A donor in a parabolic wire

The confinement has ω_x = 0.4 and ω_y = 0.4. In effective atomic units and without spin, H = ½p² + 0.08x² + 0.08y² − 1/r. Enclose E, the second level with L_z = m = 0 and even parity under z → −z, in the 3D continuum.

Bounds, including intermediate ones, are rounded outwards (lower ones down, upper ones up). Gaps and percentages come from the printed numbers.

Expanded, H = H₀ − 1/r with H₀ = ½p² + 0.08ρ², where ρ² = x² + y². Its transverse frequency is 0.4. Its spectrum in the sector starts at E₀ = 0.4.

Dropping the harmonic terms leaves the Coulomb level n = 2, so E ≥ −1/8. Giving 0.31p² to the attraction puts its level n = 2 at −0.125/0.62. Then H₀ − 0.31p² starts at 0.4·√0.38 ≥ 0.2465. Together, E ≥ 0.0448.

To prove E ≥ ε, show that H − ε has at most one negative eigenvalue. For a share t of the kinetic energy, write H − ε = [t(p² + λ²)/2 − 1/r] + W. The bracket is diagonal in the Sturmians, which are Coulomb functions with the common exponent λ and ⟨1/r⟩ = 1. Its entries are tλn − 1, with n = radial nodes + ℓ + 1, so only the first few are negative. If W ≥ 0, then W ≥ WP(PWP)⁻¹PW for any projector P (Aronszajn), and with P on a few Sturmians that leaves a finite matrix. For one function φ, with w = ⟨s, Wφ⟩ on each Sturmian s, the determinant changes sign, so that one negative eigenvalue is lifted, if ⟨φ, Wφ⟩ + Σw²/(tλn − 1) < 0. Sturmians left out of a table have w = 0.

Take t = 0.31, λ = 1.2 and ε = 0.1. Then H₀ − 0.155p² starts at 0.4·√0.69 ≥ 0.33226. That is at least ε + tλ²/2 = 0.3232, so W ≥ 0. For the single Sturmian φ with nℓ = 2s,
  Wφ = [1.656/r − 0.82 + 0.08ρ²]φ.
The table has each operator's element between s and φ at λ = 1. By scaling, w is their sum with the weights −0.82/1.2 ≈ −0.68333 and 0.08/1.2³ ≈ 0.046296, plus 1.656 for s = φ.
s (nℓ) | overlap | ρ² | w | tλn − 1 | w²/(tλn − 1)
1s | −√2/2 | −3√2 | 0.2868 | −0.628 | −0.1310
2s | 2 | 14 | 0.9375 | −0.256 | −3.433
3s | −√6/2 | −8√6 | −0.07031 | 0.116 | 0.04262
3d | 0 | 5√3 | 0.4009 | 0.116 | 1.386
4s | 0 | 9√2 | 0.5893 | 0.488 | 0.7116
4d | 0 | −6√2 | −0.3928 | 0.488 | 0.3162
5s | 0 | −√10 | −0.1464 | 0.86 | 0.02492
5d | 0 | √7 | 0.1225 | 0.86 | 0.01745
The last column and ⟨φ, Wφ⟩ = 0.9375 add up to −0.13 < 0. That lifts one of the two negative eigenvalues, so E ≥ 0.1.

Now P takes all Sturmians with n ≤ N. The upper bound is Rayleigh–Ritz's in the same shells, with its own λ, and both are checked in interval arithmetic.
N | functions | λ | t | lower | upper | gap/binding | seconds, given λ
2 | 2 | 0.95 | 0.36 | 0.157 | 0.69 | 3.4 | 0.009
3 | 4 | 1.3 | 0.201 | 0.187 | 0.39 | 1.3 | 0.01
5 | 9 | 1.3 | 0.167 | 0.223 | 0.285 | 0.40 | 0.02
7 | 16 | 1.3 | 0.157 | 0.2345 | 0.256 | 0.14 | 0.01
10 | 30 | 1.3 | 0.152 | 0.2399 | 0.2475 | 0.048 | 0.02
14 | 56 | 1.5 | 0.118 | 0.24236 | 0.24381 | 0.0092 | 0.02
20 | 110 | 1.5 | 0.117 | 0.243139 | 0.243259 | 7.7e-4 | 0.05
28 | 210 | 2 | 0.071 | 0.2432257 | 0.24322980 | 2.6e-5 | 0.08
40 | 420 | 2 | 0.071 | 0.243229167 | 0.243229191 | 1.5e-7 | 0.5
The binding energy obeys 0.156770809 ≤ E₀ − E ≤ 0.156770833, and relative gaps use its lower end. The earlier lower bounds fall short of the best upper one by 235% (free atom), 127% (shared kinetic energy) and 91% (one-function projection). For a host like GaN (mass 0.22, permittivity 9.5) the energy unit is 66.3 meV, so this level lies about 10.4 meV below E₀.

Keeping only the lowest angular momenta, at N = 28 and the same λ, with t searched afresh:
max ℓ | its weight in ψ at N = 40 (uncertified) | lower | upper
0 | 0.2976 | 0.04 | 0.55
2 | 0.4846 | 0.186 | 0.339
4 | 0.1573 | 0.225 | 0.275
6 | 0.0437 | 0.2334 | 0.255
8 | 0.0120 | 0.2384 | 0.2474

The best Ritz function's moments (uncertified) are ⟨1/r⟩ ≈ 0.282, ⟨ρ²⟩ ≈ 2.40 and ⟨z²⟩ ≈ 24.9.

Other levels, bounded the same way:
sector | level | lower | upper | level − E ≥ | ≤
m = 0, odd in z | 1 | 0.15170 | 0.15171 | −0.09153 | −0.09151
m = 1, even in z | 1 | 0.38139 | 0.38143 | 0.13816 | 0.13821
m = 1, odd in z | 1 | 0.60520 | 0.60521 | 0.36197 | 0.36199
m = 0, even in z | 1 | −0.38232 | −0.38224 | −0.62555 | −0.62546

Varying a factor on the confining frequencies:
factor | E₀ | binding at least | at most
0.3 | 0.12 | 0.14858 | 0.14859
0.7 | 0.28 | 0.15196 | 0.15198
1 | 0.4 | 0.15677 | 0.15678
1.4 | 0.56 | 0.16249 | 0.16250